Ground-state phase diagram of the lattice gas on the lattice of corner-sharing octahedra

The infinite lattice of corner-sharing octahedra consists of the integer points (x, y, z) with exactly one odd coordinate, with metric R² = x² + y² + z². Each site has an occupation n = 0 or 1, and H = Σ V nᵢnⱼ + Σ W nᵢnⱼnₖ − Σ μ nᵢ, counting each pair once, with couplings labelled by symmetry class. W acts on every image of the equilateral triangle (1,0,0), (0,1,0), (0,0,1) (8/3 per site).

class | R² | example | pairs per site
1 | 2 | (1,0,0) to (0,1,0) | 4
2 | 4 | (0,1,0) to (2,1,0), ends share 2 class-1 neighbours | 2

Bound the ground-state energy per site, E₀, for all real V₁, V₂, W and μ.

With spatial averages θ = ⟨n⟩, P = ⟨nᵢnⱼ⟩ and T = ⟨nᵢnⱼnₖ⟩, the energy per site is E = −μθ + 4V₁P₁ + 2V₂P₂ + (8/3)WT. An inequality that holds in every state of a small cluster can be averaged over all the cluster's symmetry images. That makes it a linear constraint on these moments in any configuration, periodic or not. Below, a, b, c, … are the values on a cluster's sites, in order, and brackets give the classes of their pairs.

On the pair a (0,1,0), b (2,1,0) [in class 2], L₁ = ⟨b(1−a)⟩ = θ − P₂ ≥ 0.
On the sites of L₁, L₂ = ⟨(1−a)(1−b)⟩ = 1 − 2θ + P₂ ≥ 0.
On the equilateral triangle a (1,0,0), b (0,1,0), c (0,0,1) [all pairs in class 1; abc in T], ⟨ab(1−c) + ac(1−b) + bc(1−a)⟩ = 3P₁ − 3T, so L₃ = P₁ − T ≥ 0.
On the sites of L₃, ⟨a(1−b)(1−c) + b(1−a)(1−c) + c(1−a)(1−b)⟩ = 3θ − 6P₁ + 3T, so L₄ = θ − 2P₁ + T ≥ 0.
On (1,0,0), (0,1,0), (2,1,0) [ab, ac in class 1; bc in 2], the integer N = b+c−a has ⟨N⟩ = θ and ⟨N²⟩ = 3θ − 4P₁ + 2P₂, so N(N−1) ≥ 0 gives L₅ = θ − 2P₁ + P₂ ≥ 0.
On the sites of L₃, L₆ = ⟨(1−a)(1−b)(1−c)⟩ = 1 − 3θ + 3P₁ − T ≥ 0.
On the square a (1,0,0), b (0,1,0), c (2,1,0), d (1,2,0) [ab, ac, bd, cd in 1; ad, bc in 2], N = a+b+c+d has ⟨N⟩ = 4θ and ⟨N²⟩ = 4θ + 8P₁ + 4P₂, so (N−1)(N−2) ≥ 0 gives L₇ = 1 − 4θ + 4P₁ + 2P₂ ≥ 0.
On the sites of L₇, N = a+b+c+d has ⟨N⟩ = 4θ and ⟨N²⟩ = 4θ + 8P₁ + 4P₂, so (N−2)(N−3) ≥ 0 gives L₈ = 3 − 8θ + 4P₁ + 2P₂ ≥ 0.

These, with the obvious P₂ ≥ 0 and T ≥ 0, enclose a polytope with 11 vertices. As E is linear, its least value at a vertex bounds E₀ from below.

vertex | k with Lₖ = 0 | θ | P₁ | P₂ | T | E
I | 1, 2, 3, 4, 5, 6 | 1 | 1 | 1 | 1 | (12V₁ + 6V₂ + 8W − 3μ)/3
II | 1, 4, 6 | 2/3 | 1/3 | 2/3 | 0 | (4V₁ + 4V₂ − 2μ)/3
III | 1, 3, 6 | 1/3 | 0 | 1/3 | 0 | (2V₂ − μ)/3
IV | 1, 3, 4, 5 | 0 | 0 | 0 | 0 | 0
V | 4, 6, 8 | 2/3 | 1/3 | 1/2 | 0 | (4V₁ + 3V₂ − 2μ)/3
VI | 3, 6, 7 | 1/3 | 0 | 1/6 | 0 | (V₂ − μ)/3
VII | 2, 3, 5, 6, 7, 8 | 1/2 | 1/4 | 0 | 1/4 | (6V₁ + 4W − 3μ)/6
VIII | 2, 4, 5, 7, 8 | 1/2 | 1/4 | 0 | 0 | (2V₁ − μ)/2
IX | 6, 7, 8 | 1/2 | 1/6 | 1/6 | 0 | (4V₁ + 2V₂ − 3μ)/6
X | 2, 4, 6, 8 | 3/4 | 1/2 | 1/2 | 1/4 | (24V₁ + 12V₂ + 8W − 9μ)/12
XI | 3, 7 | 1/4 | 0 | 0 | 0 | −μ/4

Periodic structures realize these:
I: the full lattice.
II: vacancies only where y ≡ 1 mod 2 (3-site cell, space group P4/mmm).
III: particles only where x ≡ 1 mod 2 (3-site cell, space group P4/mmm).
IV: the empty lattice.
V: vacancies only where 2x + z ≡ 0 mod 4 (6-site cell, space group P4₂/mmc).
VI: particles only where 2x + z ≡ 0 mod 4 (6-site cell, space group P4₂/mmc).
VII: particles only at (1,0,0), (3,0,0), (0,1,0), (0,3,0), (0,0,1), (0,0,3), with periods (2,2,2), (2,−2,2), (−2,2,2) (12-site cell, space group Im-3m).
VIII: particles only at (0,1,0), (1,2,0), (0,3,0), (0,0,1), (1,0,2), (0,0,3), with periods (2,2,2), (2,−2,2), (−2,2,2) (12-site cell, space group Im-3m).
IX: particles only at (0,1,0), (0,3,0), (0,0,1), (1,0,2), (1,2,2), (0,0,3), with periods (2,2,0), (2,−2,0), (2,0,4) (12-site cell, space group Fmmm).
X: vacancies only at (2,1,0), (2,3,0), (0,0,1), (1,2,2), (3,2,2), (0,0,3), with periods (4,0,0), (0,4,0), (0,0,4) (24-site cell, space group Pm-3n).
XI: particles only at (2,1,0), (2,3,0), (0,0,1), (1,2,2), (3,2,2), (0,0,3), with periods (4,0,0), (0,4,0), (0,0,4) (24-site cell, space group Pm-3n).

As all 11 are realized, the bound is always exact. A realized vertex is a ground state wherever no adjacent vertex (in brackets) is lower, for example:
IX: 4V₁ + 4V₂ ≥ μ (V), μ ≥ 4V₁ (VI), V₁ + 2W ≥ V₂ (VII), V₁ ≥ V₂ (VIII).
X: 8V₁ + 4V₂ + 8W ≥ μ (I), μ ≥ 8V₁ + 8W (V), μ ≥ 4V₁ + 4V₂ (VII), 3μ ≥ 12V₁ + 12V₂ + 8W (VIII).
XI: μ ≥ 0 (IV), 4V₂ ≥ μ (VI), 12V₁ + 8W ≥ 3μ (VII), 4V₁ ≥ μ (VIII).

The last table starts from the box in which each moment has its own range, and admits the Lₖ by cluster size. It counts the region's vertices and those that a structure realizes. The searches whose results were kept took 0.09 s, with candidate clusters and inequalities already listed.

inequalities | vertices | realized | relative volume
none | 16 | 2 | 189
up to 2 sites | 12 | 2 | 47.3
up to 3 sites | 9 | 6 | 1.03
up to 4 sites | 11 | 11 | 1.00